The mixture A₃BC in a one-dimensional trap, with contact forces

Three bosons A of mass 3, one particle B of mass 2 and one particle C of mass 1 move in ℝ, each with p²/2m + ½mx² (ħ = ω = 1). A pair at distance r has V = 0 for AA, V = −0.25δ(r) for AB, V = −δ(r) for AC and V = 0.5δ(r) for BC. E is the ground-state energy.

Bounds, including those on the pairs' levels, are rounded outwards (lower ones down, upper ones up). The gap and percentages come from the printed numbers.

The total mass is 9 + 2 + 1 = 12. Post's identity makes H − 1/2 a sum of pair terms ½wp² + ½kr² + V, with k = mm′/12 and w = (m + m′)²/(12mm′). For gδ(r) the lowest level is η√(wk), where 2Γ(¾ − η/2)/Γ(¼ − η/2) = −γ and γ = g/(w³k)^¼.
pair | number | k | w | √(wk) | γ | η | level ≥
AA | 3 | 3/4 | 1/3 | 0.5000 | 0 | 0.5000 | 0.2500
AB | 3 | 1/2 | 25/72 | 0.4167 | −0.6573 | 0.0175 | 0.0072
AC | 3 | 1/4 | 4/9 | 0.33333 | −2.598076 | −3.33918 | −1.1131
BC | 1 | 1/6 | 3/8 | 0.2500 | 1.633 | 1.0277 | 0.2569
So E ≥ 0.5 + 3 × 0.2500 + 3 × 0.0072 − 3 × 1.1131 + 0.2569 = −1.8108.

The internal kinetic energy of A₃ can be reshared, since any normalized mix of pᵢ − P/N, pⱼ − P′/N′ and two species' relative momentum is conjugate to r, with P and P′ their total momenta. A share s from N bosons of total mass M gives like pairs w = 4s/M, and n unlike pairs √w = Σ√(s(N − 1)²/Mn) + √((M + M′)²/12MM′n). A gives 0.16 (was 3/4) to AA, 0.13 (was 1/6) to AB and 0.71 (was 1/12) to AC (30 ms to optimize).
pair | w, rounded down | √(wk) | γ | η | level ≥
AA | 0.16 × 4/9 ≥ 0.071111 | 0.2309 | 0 | 0.5000 | 0.1154
AB | [√(0.13 × 4/27) + √(121/648)]² ≥ 0.32592 | 0.4037 | −0.6892 | −0.0125 | −0.0051
AC | [√(0.71 × 4/27) + √(25/81)]² ≥ 0.77418 | 0.43994 | −1.713498 | −1.39319 | −0.6130
BC | 3/8 ≥ 0.37500 | 0.2500 | 1.633 | 1.0277 | 0.2569
Now E ≥ 0.5 + 3 × 0.1154 − 3 × 0.0051 − 3 × 0.6130 + 0.2569 = −0.7512.

From above take exp(−½Σar²), with a = 0.97 for AA, 0.68 for AB, 1 for AC and 0.02 for BC. A pair has ⟨r²⟩ = (1/2)R and ⟨δ⟩ = 1/√(πR), where R is its resistance in a network of conductances a. Modes within A have stiffness 3 × 0.97 + 1 × 0.68 + 1 × 1 = 4.59. Energies are rounded up.
pair | R | (1/4)a(1/m + 1/m′) | (1/4)kR | ⟨V⟩ | all such pairs
AA | 2/4.59 ≈ 0.4357 | 0.1617 | 0.0817 | 0 | 0.7302
AB | (2/3)/4.59 + 1/2.060 ≈ 0.6307 | 0.1417 | 0.0789 | −0.1776 | 0.1290
AC | (2/3)/4.59 + 1/3.020 ≈ 0.4764 | 0.3334 | 0.0298 | −0.8174 | −1.3626
BC | 1/1.2342857 ≈ 0.81019 | 0.0075 | 0.0338 | 0.3135 | 0.3548
With the centre of mass, E ≤ 0.3514.

So −0.7512 ≤ E ≤ 0.3514. The gap 1.1026 is 33% of the trial state's Σ|⟨V⟩| = 3.30, and resharing closed 49% of Post's. Gaussians of the unrounded widths overshoot the reshared levels by totals of 0.0213 for AA, 0.1068 for AB, 0.6950 for AC and 0.2061 for BC, leaving 0.0734 for the trial state's extra kinetic energy and rounding. Attraction wins, as E is below the free 2.5. Without the trap this state has internal energy −0.753 or less, so some of the atoms bind by themselves.

Changing only AB gives:
V for AB | A's share to AB | Post | reshared | upper
0.25δ(r) | 0.037 | −0.845 | 0.267 | 1.261
−0.125δ(r) | 0.072 | −1.472 | −0.390 | 0.606
−0.5δ(r) | 0.29 | −2.773 | −1.665 | −0.233